A lower bound from overlapping impurity models for an 11-site piece of the triangular lattice in the attractive Hubbard model

The sites, with one orbital each, lie on a triangular grid:

 1   2
   3   4   5   6
         7       8
           9  10  11

The 15 nearest-neighbour bonds are 1–2–3–4–5–6, 9–10–11, 1–3, 2–4, 4–7, 5–7, 6–8, 7–9, 8–10 and 8–11. The Hamiltonian is H = −t Σ hᵢⱼ + U Σ nᵢ↑nᵢ↓, where hᵢⱼ = Σσ (c†ᵢσ cⱼσ + h.c.) hops along a bond. Here t = 1 and U = −3, so energies are in units of t.

We bound E₀, the lowest energy of this finite lattice model with nine electrons, by writing H as small impurity models plus free electrons.

Bounds are rounded outwards (lower ones down, upper ones up). Gaps and their percentages come from the printed numbers.

The one-electron levels are −2.941, −2.356, −1.661, −1, 0, 0.661, 1 (twice), 1.356, 1.941 and 2, so nine free electrons leave an open shell, with one in the orbital at 0. The best determinant found gives −21.664 and a Lanczos vector of spin 1/2 over 152,460 determinants gives E₀ ≤ −22.719. The difference, 1.055, serves as the correlation energy.

Let P be the spin-summed density matrix of free electrons at a temperature τ. For τ = 0.5, the best of seven tried for single sites, the chemical potential is −0.23 and the occupations, each rounded from its full value, are 1.99, 1.97, 1.89, 1.65, 0.77, 0.29, 0.16 (×2), 0.08, 0.03 and 0.02. In P, site i is tied to just one other orbital, its bath fᵢ ∝ Σ Pᵢⱼcⱼ over j ≠ i. Since −3n↑n↓ = −1.5(n − 1)² − 1.5(n − 1), we take from H, for each site, the two-orbital piece −1.5(nᵢ − 1)² − vΣσ(c†ᵢσfᵢσ + h.c.) + a(nᵢ − 1) + b(Σσ f†ᵢσfᵢσ − 1), with fᵢ normalized. What remains has no interaction, and the lowest energies of all the parts add up to a lower bound, although the fᵢ overlap. A piece's lowest energy is taken over all electron numbers. Below, fᵢ is row i of 100P, rounded and without its smallest entries, for the first of the equivalent sites; v, a and b are tuned; and the slack is the piece's mean in the symmetry-averaged trial state less its bound.

sites | fᵢ ∝ | v | a | b | energy ≥ | slack
1 | 50c₂ + 50c₃ − 12c₅ − 12c₇ | 0.48 | 0.27 | 0.2 | −1.9766 | 0.144
2, 3 | 56c₃ + 50c₁ + 38c₄ − 5c₅ − 5c₆ − 5c₇ − 5c₉ | 0.78 | 0.24 | −0.01 | −2.5249 | 0.058
4 | 45c₅ + 45c₇ + 38c₂ + 38c₃ − 5c₈ − 5c₁₀ | 0.64 | 0.22 | 0.1 | −2.2481 | 0.240
5, 7 | 52c₆ + 49c₇ + 45c₄ − 13c₁₀ − 12c₁ + 7c₈ − 7c₁₁ − 5c₂ − 5c₃ | 0.65 | 0.09 | 0.03 | −2.2545 | 0.097
6, 9 | 52c₅ + 50c₈ − 17c₉ − 5c₂ − 5c₃ − 4c₁₀ | 0.43 | 0.13 | 0.15 | −1.8920 | 0.246
8, 10 | 53c₁₁ + 50c₆ + 47c₁₀ − 13c₇ + 7c₅ − 5c₄ − 4c₉ | 0.78 | 0.16 | 0.02 | −2.4951 | 0.077
11 | 53c₈ + 53c₁₀ − 7c₅ − 7c₇ | 0.5 | 0.18 | 0.08 | −2.0156 | 0.183

The 11 pieces add up to at least −24.5733. H's one-body matrix less theirs has eigenvalues e = −1.3824, −0.7536, −0.2666, −0.2650, −0.2633, −0.2631, −0.2622, −0.2592, 0.0166, 0.4485 and 0.5805, and the remainder is Σ e(n − 1) over those orbitals, plus (U/2)(9 − 11) = 3. With 9 electrons Σ e(n − 1) is at least −2.929, so E₀ ≥ 3 − 2.929 − 24.5733 = −24.5023. The 11 pieces' slacks add up to 1.523, which is 85% of the 1.7833 between this and the upper bound.

With P unrounded, τ sets how far the baths reach. A piece can also be a bond with its baths (orthogonalized to it and each other), any one-body terms and tuned shares of U. Each bound is found and verified in about 0.2 s for sites and 0.9 s for bonds, and gaps are shares of the correlation energy.

τ | neighbours' share of Σ Pᵢⱼ², i ≠ j | E₀ ≥ from 11 sites | gap | E₀ ≥ from 15 bonds | gap
0.1 | 92% | −24.680 | 186% | −23.912 | 113%
0.2 | 92% | −24.629 | 181% | −23.903 | 112%
0.3 | 93% | −24.556 | 174% | −23.876 | 110%
0.5 | 96% | −24.481 | 167% | −23.802 | 103%
0.7 | 98% | −24.496 | 168% | −23.747 | 97%
1 | 99% | −24.555 | 174% | −23.716 | 95%
2 | 99.9% | −24.739 | 191% | −23.793 | 102%

At τ = 1, the 20 connected triples with their baths (up to six orbitals, 41 s) give E₀ ≥ −23.385, a gap of 63%. Without baths, the bounds and gaps are −29.416 (635%) for sites, −27.440 (447%) for bonds, −25.579 (271%) for triples and −24.210 (141%) for connected sets of four. At best, −23.385 ≤ E₀ ≤ −22.719. At other U, the best of those temperatures give:

U | best determinant | E₀ ≤ | τ | E₀ ≥ from sites | gap | τ | E₀ ≥ from bonds | gap
−0.5 | −16.8413 | −16.8732 | 0.1 | −17.1512 | 871% | 0.1 | −17.0320 | 498%
−1 | −17.775 | −17.902 | 0.1 | −18.456 | 436% | 0.1 | −18.235 | 262%
−2 | −19.677 | −20.173 | 0.5 | −21.350 | 237% | 0.7 | −20.869 | 140%
−4 | −23.833 | −25.520 | 0.7 | −27.816 | 136% | 1 | −26.830 | 78%
−8 | −36.805 | −38.627 | 2 | −42.466 | 211% | 2 | −41.285 | 146%